Three protons and four neutrons in the 0f7/2 shell with a Gaussian force: bounds on the lowest I = 25/2, T = 1/2 level

Three protons and four neutrons occupy one j = 7/2 orbit, a finite basis of 16 states, as in the simplest model of ⁴⁷V on a ⁴⁰Ca core. In MeV,
H = −2 n₀ − 1.83 n₁ − 1.58 n₂ − 1.34 n₃ − 1.17 n₄ − 1.09 n₅ − 1.13 n₆ − 1.62 n₇,
where n_J counts the pairs of angular momentum J = 0, …, 7 (isospin 1 for even J, 0 for odd). The pair energies come, scaled and rounded, from an attraction ∝ exp(−r²/μ²) that is the same in all partial waves, with μ = 1.5 in units of the oscillator length. Bound E, the lowest of the four levels with total spin I = 25/2 and isospin T = 1/2.

Bounds are rounded outwards (lower ones down, upper ones up), and the certificate's collected terms down. Gaps and percentages come from the printed numbers.

⟨H⟩ depends only on the mean n_J ≥ 0, so minimizing it under any conditions that every state obeys bounds E from below. There are 7·6/2 = 21 pairs, so E ≥ 21·(−2) = −42. Written as a sum over pairs, T² fixes Y = n₀ + n₂ + n₄ + n₆ at T(T + 1)/2 + 3·7·5/8 = 27/2. Likewise I² fixes X = 2 n₁ + 6 n₂ + 12 n₃ + 20 n₄ + 30 n₅ + 42 n₆ + 56 n₇ at I(I + 1) + 7·5·j(j + 1) = 675/4 + 2205/4 = 720. These sum rules give −32.94, at n₀ = 89/14, n₆ = 50/7 and n₇ = 15/2.

The square of the rank-k multipole operator (k = 2, …, 7) can't be negative. Recoupled into pairs, it is G_k = 7 + 2 Σ R_k(J) n_J ≥ 0, with R_k(J) = −8(−1)^J{7/2 7/2 J; 7/2 7/2 k} (a 6j symbol). The isovector one (k ≥ 1) is G′_k = 21 + 2 (Σ_(J even) − 3 Σ_(J odd)) R_k(J) n_J ≥ 0. The SO(5) quasi-spin Casimir gives n₀ = [(7 − v)(15 − v)/4 + t(t + 1) − 3/4]/8 at seniority v and reduced isospin t. State counting allows (v, t) = (5, 1/2) and (7, 1/2), with n₀ = 5/8 and 0, so n₀ ≤ 5/8.

Of these 14 inequalities the minimum violates six. Each step imposes the violated one that raises the bound most. Only the closest runners-up are named, and bounds come from the unrounded minima.
1. Imposing n₀ ≤ 5/8 gives E ≥ −30.96, at n₀ = 5/8, n₂ = 107/16, n₆ = 99/16 and n₇ = 15/2. In its place, G₃ (which was −9.9) would give −31.28, G′₁ (which was −22) would give −31.49 and G₇ (which was −5.7) would give −31.67.
2. G′₁ = 21 − (126 n₀ − 354 n₁ + 102 n₂ − 234 n₃ + 46 n₄ − 18 n₅ − 42 n₆ + 294 n₇)/63 is −22.0 there. Imposing G′₁ ≥ 0 gives E ≥ −30.22, at n₀ = 5/8, n₁ ≈ 1.60, n₂ ≈ 4.29, n₆ ≈ 8.59 and n₇ ≈ 5.90. In its place, G₇ (which was −0.52) would give −30.88.
3. G₃ = 7 − (462 n₀ + 286 n₁ + 22 n₂ − 186 n₃ − 202 n₄ + 6 n₅ + 238 n₆ − 98 n₇)/231 is −2.99 there. Imposing G₃ ≥ 0 gives E ≥ −29.70, at n₁ ≈ 1.60, n₂ ≈ 4.24, n₄ ≈ 1.27, n₆ ≈ 7.99 and n₇ ≈ 5.90. In its place, G′₂ (which was −3.8) would give −29.88.
4. G′₂ = 21 + (210 n₀ − 510 n₁ + 98 n₂ − 30 n₃ − 70 n₄ + 330 n₅ − 70 n₆ − 294 n₇)/105 is −5.51 there. Imposing G′₂ ≥ 0 gives E ≥ −29.56, at n₀ ≈ 0.0290, n₁ ≈ 0.775, n₂ ≈ 4.98, n₃ ≈ 1.01, n₆ ≈ 8.49 and n₇ ≈ 5.71.
5. G₄ = 7 + (1386 n₀ + 506 n₁ − 462 n₂ − 606 n₃ + 154 n₄ + 618 n₅ − 462 n₆ + 98 n₇)/693 is −1.43 there. Imposing G₄ ≥ 0 gives E ≥ −29.54, at n₀ ≈ 0.417, n₁ ≈ 0.734, n₂ ≈ 4.20, n₃ ≈ 1.06, n₄ ≈ 0.534, n₆ ≈ 8.35 and n₇ ≈ 5.70.
Now all 14 hold, and n₀ ≤ 5/8 is no longer tight. For a certificate, subtract the conditions with rounded multipliers, collect terms, and give all 21 pairs the lowest coefficient:
H ≥ H − 0.086749 G′₁ − 0.19263 G₃ − 0.031458 G′₂ − 0.010037 G₄ − 0.43604 (Y − 27/2) − 0.013394 (X − 720)
≥ 11.6292 − 1.9603 n₀ − 1.9603 n₁ − 1.9603 n₂ − 1.9603 n₃ − 1.9603 n₄ − 1.6195 n₅ − 1.9603 n₆ − 1.9603 n₇
≥ 11.6292 − 21·1.9603 ≥ −29.54.
Leaving out one group at a time, the linear program falls to −30.88 without the G′_k, to −29.88 without the odd-rank G_k and to −29.56 without the even-rank G_k, and can spare seniority.

Trial states in this sector bound E from above. The best I = 25/2, T = 1/2 vector in 10 determinants (20 ms), with n_J ≈ 0.49, 0.56, 1.44, 0.95, 3.46, 1.78, 8.11, 4.21, gives E ≤ −27.52. (A state of greatest G₂ does as well, to two decimals.) The best vector's excess of 2.02 MeV over −29.54 comes from the certificate's terms (multiplier times value in the unrounded state), led by 0.086749·8.10 for G′₁ (35%), 0.3408·1.78 for n₅ (30%), 0.19263·2.37 for G₃ (23%), 0.031458·6.45 for G′₂ (10%) and 0.010037·4.15 for G₄ (2%).

For O of the form a†a†a† (T1) or a†a†a (T2), the three-body terms of O†O + OO† ≥ 0 cancel, which leaves 37 matrix conditions on the n_J, of size ≤ 8. Step 5 violates 20, above all T2 at rank 3/2 and isospin 1/2. That one implies 86 n₀ − 11 n₁ + 12 n₂ − 27 n₃ + 48 n₄ + 167 n₅ − 37 n₆ − 23 n₇ ≥ 0, where step 5 has −365, and this cut alone gives −28.88. With all 37, a minimum (uncertified) has n_J ≈ 0.63, 0.54, 2.12, 0.75, 2.97, 1.43, 7.79, 4.78.
conditions | E ≥ | gap | time
sum rules | −32.94 | 596% | <1 ms
linear program | −29.54 | 222% | 2 ms
+ T1 | −28.75 | 135% | 30 ms
+ T2 | −28.17 | 71% | 80 ms
Gaps to the upper bound are shares of the 0.91 MeV spread of the pair energies. So −28.17 ≤ E ≤ −27.52 MeV, with the lower bound from the T2 row, whose own certificate isn't printed.

Adding ⟨H⟩ ≤ −27.52 and extremizing each n_J encloses its mean in the true lowest state.
J | linear program | + T1, T2
0 | 0.00 to 0.63 | 0.00 to 0.63
1 | 0.00 to 1.86 | 0.01 to 0.98
2 | 0.00 to 5.02 | 1.04 to 3.11
3 | 0.00 to 3.27 | 0.31 to 1.67
4 | 0.00 to 6.99 | 2.59 to 4.80
5 | 0.00 to 3.60 | 1.18 to 2.49
6 | 5.83 to 10.29 | 7.02 to 8.43
7 | 3.62 to 5.71 | 4.08 to 4.79
An average state of this isospin has n₇ = 3.125, so the lowest one has at least 1.3 times as many J = 7 pairs.